Slowest relaxation of a stirred mixture of 2 species

N particles react by
2A ⇌ A + B, k = 2 forward, 1 back
2A ⇌ 2B, k = 8 forward, 2 back
A + B ⇌ 2B, k = 4 forward, 2 back
at rates k·nn′/N, or k·n(n − 1)/N for like reactants. Bound the master equation's least nonzero decay rate Δ, over all compositions, as N → ∞.

All bounds are rounded outwards (lower ones down, upper ones up). The percentage width comes from the printed bounds.

Write dp/dt = −Hp/N. Detailed balance holds at A:B = 1:2, so H is similar to a sum of positive terms hᵢⱼ, one for each pair of particles. Two particles: H = [[20,−1,−4], [−4,5,−4], [−16,−4,8]] on AA,AB,BB. So a pair term has norm 24.

Upper bounds. The fractions obey a′ = −18a² − 3ab + 6b², b′ = 18a² + 3ab − 6b². Near an equilibrium, linear observables are eigenfunctions up to an error of order 1/√N, so each nonzero eigenvalue x of the linearized dynamics is at least Δ. Its matrix is minus the Jacobian. For example, by composition A:B,
1:2 has [[14,−7], [−14,7]], x(x − 21) = 0, so Δ ≤ 21.

Lower bounds. H² sums products of pair terms that coincide (≥ 0), share one particle (T) or are disjoint (R ≥ 0). If T + tR ≥ κH for n particles and some fixed t, averaging over the n-subsets of N particles gives T + tR(n − 3)/(N − 3) ≥ κH(N − 2)/(n − 2). For large N the left side is at most H², so Δ ≥ κ/(n − 2). For n = 3, κ is the least generalized eigenvalue away from the zero mode. On the class of connected states on which H acts:
AAA,AAB,ABB,BBB: H = [[60,−2,−4,0], [−12,30,−6,−12], [−48,−12,18,−12], [0,−16,−8,24]], T = [[2412,−114,−192,72], [−684,630,−90,−252], [−2304,−180,450,−252], [576,−336,−168,432]], κ³ − 78κ² + 1845κ − 13680 = 0, κ = 16.296
So Δ ≥ 16.2.
For n = 4, t = 1, κ is the least generalized eigenvalue away from the zero mode. On the class of connected states on which H acts:
AAAA,AAAB,AABB,ABBB,BBBB: H = [[120,−3,−4,0,0], [−24,75,−8,−12,0], [−96,−24,48,−15,−24], [0,−48,−20,39,−24], [0,0,−16,−12,48]], T + R = [[12048,−462,−540,96,96], [−3696,4926,−576,−924,480], [−12960,−1728,2772,−594,−1296], [3072,−3696,−792,2118,−1392], [1536,960,−864,−696,2112]], κ = 37.74
So Δ ≥ 18.8.

Lower bounds on Δ as n grows. Knabe's version uses only the n-particle gap ε and the pair term's norm, and the other columns are κ/(n − 2):
n | largest matrix | gap ε of H ≥ | Knabe (ε − 24)/(n − 2) | t = 0 | t = 1 | t = 100 | seconds
3 | 4 | 26.53 | 2.53 | 16.2 | 16.2 | 16.2 | 0.03
4 | 5 | 52.57 | 14.285 | 16.6 | 18.8 | 20.963 | 0.02
5 | 6 | 80.7 | 18.9 | 16.9 | 19.7 | 20.982 | 0.02
7 | 8 | 123.6 | 19.9 | 17.2 | 20.26 | 20.9913 | 0.02
10 | 11 | 186.9 | 20.3 | 17.3 | 20.55 | 20.9950 | 0.02
15 | 16 | 292 | 20.6 | 17.4 | 20.72 | 20.9971 | 0.02
25 | 26 | 502.1 | 20.7 | 17.4 | 20.84 | 20.9984 | 0.02

So 20.9984 ≤ Δ ≤ 21, a width of 0.0076% of the upper bound. A worst state (uncertified) at n = 25, t = 100 has mean composition 35:65%, against 33:67% for the best equilibrium above.